The electron repulsion of SiAs from energy bounds alone

SiAs has a bond of 2.19 Å, with z pointing from Si to As. Ĥ is the Coulomb Hamiltonian of 9 electrons (38 more are frozen) in 8 orbitals: 9σ² 10σ² 11σ² 5π³ of Hartree–Fock (ROHF) in cc-pVTZ, and the 3 virtual combinations closest to the STO-3G space. Its rounded integrals define a finite-basis problem, not the continuum one. Energies are in mEh, with totals counted from E(ROHF) = −2523.130 Eh. The spin-averaged Fock levels are 9σ −775 (70% on As), 10σ −527 (61% on Si), 11σ −335 (52% on Si), 5π −308/−183, 6π 127/142 and 12σ 378 (57% on Si). Percentages are uncertified weights of orbitals on atoms and, below, of vectors in excitations i → a of the ROHF determinant (only the largest are listed).

ψ is the lowest of 588 ²B₂ states (in C₂v), and A is the electron repulsion, Σ1/r_ij over pairs of the 9 active electrons (in Eh). Operators are projected on these states. Enclose ⟨A⟩ in ψ from the concavity of the lowest energy of Ĥ + λA, using a sharp floor under the second level and these trial states, found anew at each λ in fixed orbitals: Ritz vectors in the Hartree–Fock determinant's Krylov spaces. Bounds are rounded outwards. Widths are taken from the printed bounds; other table entries, intermediate steps and diagnostics use unrounded values.

As exceptions, the worked example's bounds on ⟨A⟩, its δ, each λ* and ratios quoted in the text come from the printed numbers. The Ritz bound U is rounded up, and Temple's L down.

The ROHF value is 10.3. A's spectrum lies between A₋ = 9.5 and A₊ = 12.67. With ψ as a trial state, the lowest ²B₂ level of Ĥ + λ(A − 10.32) obeys E₀(λ) ≤ E₀(0) + λ(⟨A⟩ − 10.32). So ⟨A⟩ is enclosed by a Ritz bound U ≥ E₀(0) and Temple's L = E − σ²/(β − E) ≤ E₀(±λ), where E and σ are a trial state's mean energy and spread. β is the second level (at λ = 0, 93% 5π → 6π) rounded down, and is proved by an untimed Cholesky factorization after lifting the lowest state. λ is in mEh per Eh.

Krylov 6 (6 functions) has U = −57.50. At λ = 100, L = −66.943 − 16.912²/(105 + 66.943) ≈ −68.61, so ⟨A⟩ ≥ 10.32 + (−68.61 + 57.50)/100 ≈ 10.208. At λ = −100, L = −51.407 − 12.401²/(107 + 51.407) ≈ −52.38, so ⟨A⟩ ≤ 10.32 + (−57.50 + 52.38)/100 ≈ 10.269.
λ | E | σ | β | L | ⟨A⟩
−500 | −79.40 | 15.2 | 4 | −82.19 | ≤ 10.370
−200 | −49.37 | 10.8 | 103 | −50.14 | ≤ 10.284
−100 | −51.41 | 12.4 | 107 | −52.38 | ≤ 10.269
−50 | −54.00 | 13.5 | 108 | −55.12 | ≤ 10.273
−20 | −56.00 | 14.1 | 108 | −57.22 | ≤ 10.306
0 | −57.51 | 14.6 | 108 | −58.80 | –
20 | −59.15 | 15.1 | 108 | −60.51 | ≥ 10.169
50 | −61.85 | 15.8 | 107 | −63.32 | ≥ 10.203
100 | −66.94 | 16.9 | 105 | −68.61 | ≥ 10.208
200 | −79.15 | 19.2 | 100 | −81.21 | ≥ 10.201
500 | −128.57 | 26.3 | 66 | −132.13 | ≥ 10.170

Summed over excited states, the uncertified curvature −E₀″(0) is χ = 2×0.0492²/266 (77% 5π → 6π) + 2×0.145²/525 (65% 11σ → 12σ) + 2×0.0867²/589 (52% 11σ 5π → 6π 12σ) + 2×0.159²/645 (42% 10σ → 12σ) + … ≈ 0.000332. If the uncertainty δ = U − L(0) = 1.30 and χ stayed constant, ±λ would give a width of 2δ/λ + χλ, which is least, 0.059, at λ* = √(2.60/0.000332) ≈ 88. Of the actual 0.061, rounding aside, about 56% comes from curvature, 36% from the errors of L and the rest from the error of U. Upper bounds E cannot replace L: doing so at λ = ±1 would claim [10.24110, 10.24143], and miss the true 10.24080.

For each trial space, trying round λ in a range set by λ*, the excitation gap and A's spread, and with the width in units of 0.0810, the distance from ROHF's 10.3218 to the uncertified true 10.2408:
trial | dimension | ms each | δ | λ* | best λ tried | lower | upper | width
ROHF | 1 | <0.1 | 490 | 1700 | ±200 | A₋ | 12.2 | 33
Krylov 2 | 2 | 0.4 | 63 | 620 | 500, −200 | 9.83 | 10.59 | 9.4
Krylov 4 | 4 | 0.8 | 5.9 | 190 | ±200 | 10.16 | 10.31 | 1.9
Krylov 6 | 6 | 1 | 1.3 | 88 | ±100 | 10.208 | 10.269 | 0.75
Krylov 8 | 8 | 1 | 0.25 | 39 | ±50 | 10.227 | 10.255 | 0.35
Krylov 12 | 12 | 2 | 0.0093 | 7.5 | ±10 | 10.2382 | 10.2434 | 0.064
Krylov 16 | 16 | 3 | 0.00037 | 1.5 | ±2 | 10.2402 | 10.2414 | 0.015

From Krylov 6 to Krylov 16, δ shrinks 3500-fold and the width 51-fold. The ROHF value, 10.32178, is first excluded by Krylov 4, and Krylov 16 proves that correlation in this space lowers ⟨A⟩ by 0.0803 to 0.0816 Eh.

Varying Si–As, with new orbitals but λ kept near its best value above, Krylov 16 gives:
Si–As | ROHF value | β − U | δ | λ | lower | upper
1.90 Å | 10.84 | 219 | 5.8×10⁻⁵ | ±1 | 10.77240 | 10.77279
2.19 Å | 10.322 | 166 | 0.00037 | ±2 | 10.2402 | 10.2414
2.60 Å | 9.701 | 114 | 0.0088 | ±5 | 9.6022 | 9.6077
3.00 Å | 9.216 | 85 | 0.073 | ±10 | 9.109 | 9.128
3.50 Å | 8.712 | 39 | 4.7 | ±10 | 8.22 | 9.19

So ⟨A⟩ falls at each step up to 3.00 Å.